The hyperfine ground state of a donor with 47 nuclei

A spin 1/2, S₁, has H = Σ A S₁·I (model values, MHz) with 1 × ⁷⁵As (I = 3/2, A = 50), 2 × ²⁹Si (I = 1/2, A = 40), 4 × ²⁹Si (I = 1/2, A = 30), 4 × ²⁹Si (I = 1/2, A = 24), 6 × ²⁹Si (I = 1/2, A = 15), 6 × ²⁹Si (I = 1/2, A = 12), 12 × ²⁹Si (I = 1/2, A = 5) and 12 × ²⁹Si (I = 1/2, A = 3). Bound the lowest energy E₀.

Bounds are rounded outwards (lower ones down, upper ones up), term by term in the sums for δ. Errors come from the printed bounds.

E₀ is at least the sum of the minima of H's parts, and for spins a ≤ b a dot product lies between −a(b+1) and ab. Nucleus by nucleus, E₀ ≥ −50×(1/2)×(3/2 + 1) − 2×40×(1/2)×(1/2 + 1) − 4×30×(1/2)×(1/2 + 1) − 4×24×(1/2)×(1/2 + 1) − 6×15×(1/2)×(1/2 + 1) − 6×12×(1/2)×(1/2 + 1) − 12×5×(1/2)×(1/2 + 1) − 12×3×(1/2)×(1/2 + 1) = −478.

Call the groups' total spins S₂ to S₉. A star of bonds has no sign problem, so by Perron–Frobenius the ground state has each at its largest size, K = 3/2 for S₂, 2×1/2 = 1 for S₃, 4×1/2 = 2 for S₄, 4×1/2 = 2 for S₅, 6×1/2 = 3 for S₆, 6×1/2 = 3 for S₇, 12×1/2 = 6 for S₈ and 12×1/2 = 6 for S₉. Lieb–Mattis gives its total spin, S = |3/2 + 1 + 2 + 2 + 3 + 3 + 6 + 6 − 1/2| = 24. The collinear state gives E₀ ≤ −(1/2)×(50×3/2 + 40×1 + 30×2 + 24×2 + 15×3 + 12×3 + 5×6 + 3×6) = −176, and group by group E₀ ≥ −50×(1/2)×(3/2 + 1) − 40×(1/2)×(1 + 1) − 30×(1/2)×(2 + 1) − 24×(1/2)×(2 + 1) − 15×(1/2)×(3 + 1) − 12×(1/2)×(3 + 1) − 5×(1/2)×(6 + 1) − 3×(1/2)×(6 + 1) = −265.5.

Slice the couplings into nested layers, each with one coupling to a sum of spins S(…):
  10 S₁·S₂ ≥ −10×(1/2)×(3/2 + 1) = −12.5
  10 S₁·S(2,3) ≥ −10×(1/2)×(5/2 + 1) = −17.5
  6 S₁·S(2,3,4) ≥ −6×(1/2)×(9/2 + 1) = −16.5
  9 S₁·S(2,3,4,5) ≥ −9×(1/2)×(13/2 + 1) = −33.75
  3 S₁·S(2…6) ≥ −3×(1/2)×(19/2 + 1) = −15.75
  7 S₁·S(2…7) ≥ −7×(1/2)×(25/2 + 1) = −47.25
  2 S₁·S(2…8) ≥ −2×(1/2)×(37/2 + 1) = −19.5
  3 S₁·S(2…9) ≥ −3×(1/2)×(49/2 + 1) = −38.25
So E₀ ≥ −201.

For spin 1/2 and A > 0 the ground state has every group up and the central spin down, mixed with single flip-flops. Its energy is −ΣAK/2 − δ, where the secular equation reads δ = Σ A²K/(2ΣAK + 2δ − A). Here 2ΣAK = 704 and A²K = 50²×3/2 = 3750, 40²×1 = 1600, 30²×2 = 1800, 24²×2 = 1152, 15²×3 = 675, 12²×3 = 432, 5²×6 = 150, 3²×6 = 54. The right side falls with δ, so upper and lower bounds alternate, starting from half the largest A:
  δ ≤ 25 gives δ ≥ 3750/704 + 1600/714 + 1800/724 + 1152/730 + 675/739 + 432/742 + 150/749 + 54/751 ≥ 5.32 + 2.24 + 2.48 + 1.57 + 0.91 + 0.58 + 0.2 + 0.07 = 13.37
  δ ≥ 13.37 gives δ ≤ 3750/680.74 + 1600/690.74 + 1800/700.74 + 1152/706.74 + 675/715.74 + 432/718.74 + 150/725.74 + 54/727.74 ≤ 5.51 + 2.32 + 2.57 + 1.64 + 0.95 + 0.61 + 0.21 + 0.08 = 13.89
  δ ≤ 13.89 gives δ ≥ 3750/681.78 + 1600/691.78 + 1800/701.78 + 1152/707.78 + 675/716.78 + 432/719.78 + 150/726.78 + 54/728.78 ≥ 5.5 + 2.312 + 2.564 + 1.627 + 0.941 + 0.6 + 0.206 + 0.074 = 13.824
  δ ≥ 13.824 gives δ ≤ 3750/681.648 + 1600/691.648 + 1800/701.648 + 1152/707.648 + 675/716.648 + 432/719.648 + 150/726.648 + 54/728.648 ≤ 5.502 + 2.314 + 2.566 + 1.628 + 0.942 + 0.601 + 0.207 + 0.075 = 13.835
So E₀ ≥ −(704/4 + 13.835) = −189.835, and E₀ ≤ −189.824.

From above, couple spins of sizes a and b to c (a ⊗ b → c), step by step. In a coupled state Sᵢ acts as gᵢS(X) (projection theorem), with g = 1 at first. Joining X to Y adds the energy G times the product S(X)·S(Y), where G = Σ A gᵢgⱼ over the bonds between them:
  Align S(2…7) to 25/2: g = 2/25 for spin 1, 3/25 for spin 3/2, 4/25 for spin 2 and 6/25 for spin 3.
  Align S(8,9) to 12: g = 1/2.
  S₁ with S(2…7), 1/2 ⊗ 25/2 → 12: product (156 − 0.75 − 168.75)/2 = −6.75, G = 50×(3/25) + 40×(2/25) + 30×(4/25) + 24×(4/25) + 15×(6/25) + 12×(6/25) = 24.32, energy −164.16; g scales by (0.75 − 6.75)/156 = −1/26 and 27/26.
  S(1…7) with S(8,9), 12 ⊗ 12 → 24: product (600 − 156 − 156)/2 = 144, G = 5×(−1/26)×(1/2) + 3×(−1/26)×(1/2) = −2/13, energy −288/13.
So E₀ ≤ −164.16 − 288/13 < −186.31, with S = 24.

Diagonalizing 9 states certifies −189.8305 ≤ E₀ ≤ −189.8304 MHz. Measured from the upper end, and relative to the 13.8304 that it gains below the collinear state, the errors are 2084% for nuclei, 547% for groups, 81% for layers, 0.033% for δ's lower bound on E₀ and 25% for the coupled state. At total Sᶻ = 24, ⟨Sᶻ⟩ ≈ −0.462 for S₁, 1.484 for S₂, 0.994 for S₃, 1.993 for S₄, 1.996 for S₅, 2.997 for S₆, 2.998 for S₇, 5.999 for S₈ and 6.000 for S₉, which add up to it apart from rounding.